The anatomy of a DQG certificate for thymine (C₅H₆N₂O₂), (10e, 10o)

The model geometry is Cs, with these bond lengths in Å: C1–C2 1.49; C2–C3 1.34; C2–C5 1.46; C3–N1 1.37; C4–N1 1.38; C4–O1 1.21; C4–N2 1.37; C5–N2 1.39; C5–O2 1.21; C1–H1 1.09; C1–H2, C1–H3 1.09; C3–H4 1.08; N1–H5 1.01; N2–H6 1.01. Angles: C3–C2–C1 124°, C5–C2–C1 117°, N1–C3–C2 122°, N2–C5–C2 114°, O2–C5–C2 126°, O1–C4–N1 123°, H1–C1–C2 111°, H2–C1–C2 110°, H4–C3–C2 122°, H5–N1–C3 121°, H6–N2–C5 116°. Dihedrals: H2–C1–C2–C3 121°, N1–C3–C2–C1 180°, N2–C5–C2–C1 180°, O2–C5–C2–C1 0°, C4–N1–C3–C2 0°, O1–C4–N1–C3 180°, C3–C2–C1–H1 0°, C5–C2–C1–H1 180°, H4–C3–C2–C1 0°, H5–N1–C3–C2 180°, H6–N2–C5–C2 180°. H is the Coulomb Hamiltonian of 10 electrons in the 10 natural orbitals of a ¹A′ CASSCF/6-31G solution, with 28 inner orbitals (25 a′, 3 a″) kept full. This finite model is defined by its integrals in double precision, and its lower bounds say nothing about the continuum.

Orbitals (Cs labels; main atomic weights):
1 (a′): σ(C5–N2); N2 2p 32%, N2 2s 27%, C5 2p 23%
2 (a′): σ(N2–H6); N2 2p 59%, H6 1s 27%
3 (a″): π(C4–O1); O1 2p 56%, C4 2p 21%
4 (a″): π(C5–O2, C2–C5); O2 2p 38%, C5 2p 22%, O1 2p 16%
5 (a″): π(C2–C3); C2 2p 35%, C3 2p 32%, O2 2p 26%
6 (a″): π*(C2–C3, C5–O2); C3 2p 40%, C2 2p 21%, C5 2p 15%
7 (a″): π*(C–O, C–C); C5 2p 28%, C4 2p 21%, C2 2p 15%
8 (a″): π*(C–N, C–O, C–C); C4 2p 32%, C5 2p 13%, O1 2p 13%, non-valence 10%
9 (a′): σ*(N2–H6); H6 1s 58%, N2 2p 28%
10 (a′): σ*(C5–N2); C5 2p 32%, N2 2p 23%, C5 2s 21%

The determinant Φ with occupations |2222200000⟩ lies at −451.2958 hartree. E is H's lowest singlet eigenvalue, in millihartree (mEh) from there, and −E will be called the correlation energy. Which spin and symmetry blocks of the D, Q and G conditions carry the lower bound, and which squares hold its slack?

Energy bounds are rounded outwards (lower ones down, upper ones up). The gaps and percentages that follow come from the printed numbers, except the channels' shares in Φ and Ψ, which are rounded to add up to 100%.

⟨H⟩ is linear in the one- and two-electron density matrices (the moments), so its minimum under conditions that every state obeys is a lower bound, here certified in interval arithmetic. The minimizing moments are called the optimum. With annihilators a, occupations n = a†a and their total N, ⟨B†B⟩ ≥ 0 for any linear combination B of monomials aa (D), a†a† (Q) or a†a (G). The moments are spin-invariant, and obey the sum rules ⟨X(N − 10)⟩ = ⟨XS_z⟩ = 0 for X = 1 or a†a. So the 10 electrons form 15 singlet and 30 triplet pairs, as do the 10 holes. The singlet operators are P(p,q) = (a_p↑a_q↓ + a_q↑a_p↓)/√2, P(p,p) = a_p↑a_p↓ and C(p,q) = (a†_p↑a_q↑ + a†_p↓a_q↓)/√2, and the triplets are represented by R(p,q) = a_p↑a_q↑ and M(p,q) = a†_p↑a_q↓. Each condition thus splits into a singlet and a triplet channel, which are matrices with a row for each operator.

Full CI (9,772 ¹A′ functions) gives a state Ψ with the leading weights |2222200000⟩ 0.889, |2222020000⟩ 0.023, |2221111000⟩ 0.014, |2211201100⟩ 0.0072, |2202201100⟩ 0.0054, |2022200020⟩ 0.0053 and occupations 1.986, 1.981, 1.953, 1.939, 1.911, 0.093, 0.062, 0.042, 0.018, 0.015. Ψ proves E ≤ −126.04 and is numerically exact, so a lower bound's gap to that is its own slack. DQG gives E ≥ −132.96 in 3.8 s, a gap of 6.92 mEh, or 5.5% of the correlation energy.

The multipliers found write H − L = Σ w B†B, with L the bound and w ≥ 0 in mEh, up to the sum rules and the spin average. So in Φ the squares add up to −L = 132.96 mEh. These are the largest, with the leading terms of each normalized B (all such details are uncertified).
block | terms of B that annihilate Φ | its other terms | w | ⟨B†B⟩ in Φ | product
G singlet A′ | 0.55 C(1,10) + 0.43 C(2,9) + 0.26 C(10,10) + … | 0.26 C(1,1) + 0.23 C(2,2) − 0.18 C(5,5) − 0.17 C(3,3) − 0.15 C(4,4) + … | 1593 | 0.012 | 19.1
G triplet A′ | 0.48 M(4,7) + 0.33 M(4,6) − 0.27 M(5,6) + … | −0.09 M(7,4) + 0.08 M(6,5) − 0.06 M(6,4) + 0.05 M(7,5) + 0.04 M(8,4) + … | 453 | 0.025 | 11.3
G triplet A′ | 0.44 M(5,8) + 0.44 M(4,6) − 0.41 M(5,7) + … | −0.09 M(6,5) + 0.07 M(7,5) − 0.07 M(6,4) − 0.05 M(8,5) − 0.03 M(6,3) + … | 347 | 0.023 | 7.98
G triplet A′ | 0.79 M(1,10) + 0.43 M(2,9) + 0.33 M(2,10) + … | −0.07 M(10,1) − 0.05 M(9,2) − 0.03 M(10,2) − 0.02 M(7,4) + 0.02 M(9,1) + … | 726 | 0.010 | 7.26
That is 34% of the sum.

In Ψ they add up to the gap, and the bound would be exact if every B annihilated Ψ. These are the largest there.
block | terms of B that annihilate Φ | its other terms | w | ⟨B†B⟩ in Ψ | product
G singlet A″ | 0.49 C(4,10) − 0.38 C(7,10) + 0.33 C(1,7) + … | 0.04 C(7,1) + 0.03 C(10,4) − 0.03 C(8,2) + 0.02 C(8,1) + 0.02 C(6,2) + … | 76.0 | 0.0068 | 0.517
G singlet A″ | 0.40 C(1,4) − 0.36 C(1,7) − 0.33 C(4,10) + … | −0.02 C(7,1) + 0.02 C(8,2) − 0.02 C(10,4) − 0.01 C(10,3) + … | 56.0 | 0.0065 | 0.364
G singlet A′ | 0.35 C(1,10) + 0.34 C(7,8) + 0.29 C(2,10) + … | 0.30 C(3,3) − 0.18 C(1,1) − 0.08 C(5,5) − 0.07 C(4,4) + … | 1305 | 0.00024 | 0.313
G triplet A′ | 0.79 M(1,10) + 0.43 M(2,9) + 0.33 M(2,10) + … | −0.07 M(10,1) − 0.05 M(9,2) − 0.03 M(10,2) − 0.02 M(7,4) + 0.02 M(9,1) + … | 726 | 0.00038 | 0.276
That is 21% of the sum.

Each channel's share of those two sums, over all its squares before rounding, and the bound without it:
channel | rows | in Φ | in Ψ | E ≥ without it | factor on the gap
D singlet | 55 | 13% | 11% | −135.85 | ×1.42
D triplet | 45 | < 1% | 4% | −133.33 | ×1.05
Q singlet | 55 | 12% | 10% | −135.43 | ×1.36
Q triplet | 45 | < 1% | 1% | −133.01 | ×1.01
G singlet | 100 | 44% | 50% | −631 | ×73.0
G triplet | 100 | 31% | 24% | −144.46 | ×2.66

Without the G singlet, the optimum violates G, for example on orbitals 3 [π(C4–O1)], 4 [π(C5–O2, C2–C5)], 7 [π*(C–O, C–C)] and 8 [π*(C–N, C–O, C–C)]. Take B₁ = a†₈↑a₇↑, B₂ = a†₃↑a₄↑ and B₃ = a†₇↓a₈↓.
rounded mean of | Ψ | optimum
B₁†B₁ = n₇↑(1−n₈↑) = n₇↑ − n₇↑n₈↑ | 0.031 | 0.178
B₂†B₂ = (1−n₃↑)n₄↑ = n₄↑ − n₃↑n₄↑ | 0.023 | 0.119
B₃†B₃ = (1−n₇↓)n₈↓ = n₈↓ − n₇↓n₈↓ | 0.020 | 0.116
B₁†B₂ = a†₇↑a₈↑a†₃↑a₄↑ = a†₃↑a†₇↑a₈↑a₄↑ | 0.007 | 0.178
B₁†B₃ = a†₇↑a₈↑a†₇↓a₈↓ = a†₇↑a†₇↓a₈↓a₈↑ | 0.008 | −0.167
B₂†B₃ = a†₄↑a₃↑a†₇↓a₈↓ = a†₄↑a†₇↓a₈↓a₃↑ | 0.007 | 0.108
For B = B₁ − B₂ + B₃, the last column gives ⟨B†B⟩ = 0.178 + 0.119 + 0.116 − 2×0.178 − 2×0.167 − 2×0.108 = −0.493, against 0.062 in Ψ.

Without the G triplet, the optimum violates G, for example on orbitals 2 [σ(N2–H6)] and 9 [σ*(N2–H6)]. Take B₁ = a†₉↑a₂↓ and B₂ = a†₂↑a₉↓.
rounded mean of | Ψ | optimum
B₁†B₁ = n₂↓(1−n₉↑) = n₂↓ − n₂↓n₉↑ | 0.988 | 0.986
B₂†B₂ = (1−n₂↑)n₉↓ = n₉↓ − n₂↑n₉↓ | 0.007 | 0.005
B₁†B₂ = a†₂↓a₉↑a†₂↑a₉↓ = −a†₂↑a†₂↓a₉↓a₉↑ | 0.077 | 0.098
In the last column the cross term's size exceeds the Cauchy–Schwarz limit √(0.986×0.005) = 0.070. For B = B₁ − 8B₂, ⟨B†B⟩ = 0.986 + 64×0.005 − 16×0.098 = −0.262, against 0.204 in Ψ.

Without the D singlet, the optimum violates D, for example on orbitals 4 [π(C5–O2, C2–C5)], 7 [π*(C–O, C–C)] and 10 [σ*(C5–N2)]. Take B₁ = a₄↓a₄↑, B₂ = a₇↓a₇↑ and B₃ = a₁₀↓a₁₀↑.
rounded mean of | Ψ | optimum
B₁†B₁ = n₄↑n₄↓ | 0.9531 | 0.9557
B₂†B₂ = n₇↑n₇↓ | 0.0133 | 0.0119
B₃†B₃ = n₁₀↑n₁₀↓ | 0.0060 | 0.0077
B₁†B₂ = a†₄↑a†₄↓a₇↓a₇↑ | −0.0698 | −0.0947
B₁†B₃ = a†₄↑a†₄↓a₁₀↓a₁₀↑ | −0.0025 | −0.0418
B₂†B₃ = a†₇↑a†₇↓a₁₀↓a₁₀↑ | 0.0005 | −0.0050
For B = B₁ + 6B₂ + 5B₃, the last column gives ⟨B†B⟩ = 0.9557 + 36×0.0119 + 25×0.0077 − 12×0.0947 − 10×0.0418 − 60×0.0050 = −0.2778, against 0.7493 in Ψ.

Without the Q singlet, the optimum violates Q, for example on orbitals 1 [σ(C5–N2)], 2 [σ(N2–H6)] and 10 [σ*(C5–N2)]. Take B₁ = a†₁₀↑a†₁₀↓, B₂ = a†₂↑a†₂↓ and B₃ = a†₁↑a†₁↓.
rounded mean of | Ψ | optimum
B₁†B₁ = (1−n₁₀↑)(1−n₁₀↓) = 1 − n₁₀↑ − n₁₀↓ + n₁₀↑n₁₀↓ | 0.9907 | 0.9902
B₂†B₂ = (1−n₂↑)(1−n₂↓) = 1 − n₂↑ − n₂↓ + n₂↑n₂↓ | 0.0067 | 0.0066
B₃†B₃ = (1−n₁↑)(1−n₁↓) = 1 − n₁↑ − n₁↓ + n₁↑n₁↓ | 0.0042 | 0.0050
B₁†B₂ = a₁₀↓a₁₀↑a†₂↑a†₂↓ = a†₂↑a†₂↓a₁₀↓a₁₀↑ | −0.0248 | −0.0381
B₁†B₃ = a₁₀↓a₁₀↑a†₁↑a†₁↓ = a†₁↑a†₁↓a₁₀↓a₁₀↑ | −0.0601 | −0.0713
B₂†B₃ = a₂↓a₂↑a†₁↑a†₁↓ = a†₁↑a†₁↓a₂↓a₂↑ | 0.0026 | −0.0002
For B = B₁ + 4B₂ + 9B₃, the last column gives ⟨B†B⟩ = 0.9902 + 16×0.0066 + 81×0.0050 − 8×0.0381 − 18×0.0713 − 72×0.0002 = −0.1018, against 0.3451 in Ψ.

Without the D triplet, the optimum violates D, for example on orbitals 1 [σ(C5–N2)], 2 [σ(N2–H6)] and 9 [σ*(N2–H6)]. Take B₁ = a₉↑a₁↑ and B₂ = a₉↑a₂↑.
rounded mean of | Ψ | optimum
B₁†B₁ = n₁↑n₉↑ | 0.0076 | 0.0071
B₂†B₂ = n₂↑n₉↑ | 0.0012 | 0.0004
B₁†B₂ = n₉↑a†₁↑a₂↑ | 0.0027 | 0.0024
In the last column the cross term's size exceeds the Cauchy–Schwarz limit √(0.0071×0.0004) = 0.0017. For B = B₁ − 3B₂, ⟨B†B⟩ = 0.0071 + 9×0.0004 − 6×0.0024 = −0.0037, against 0.0022 in Ψ.

Dropping a single symmetry block of G gives these lower bounds, and factors on the gap.
symmetry | rows | singlet | triplet
A′ | 52 | −554 (×61.8) | −144.46 (×2.66)
A″ | 48 | −133.87 (×1.13) | −132.96 (×1.00)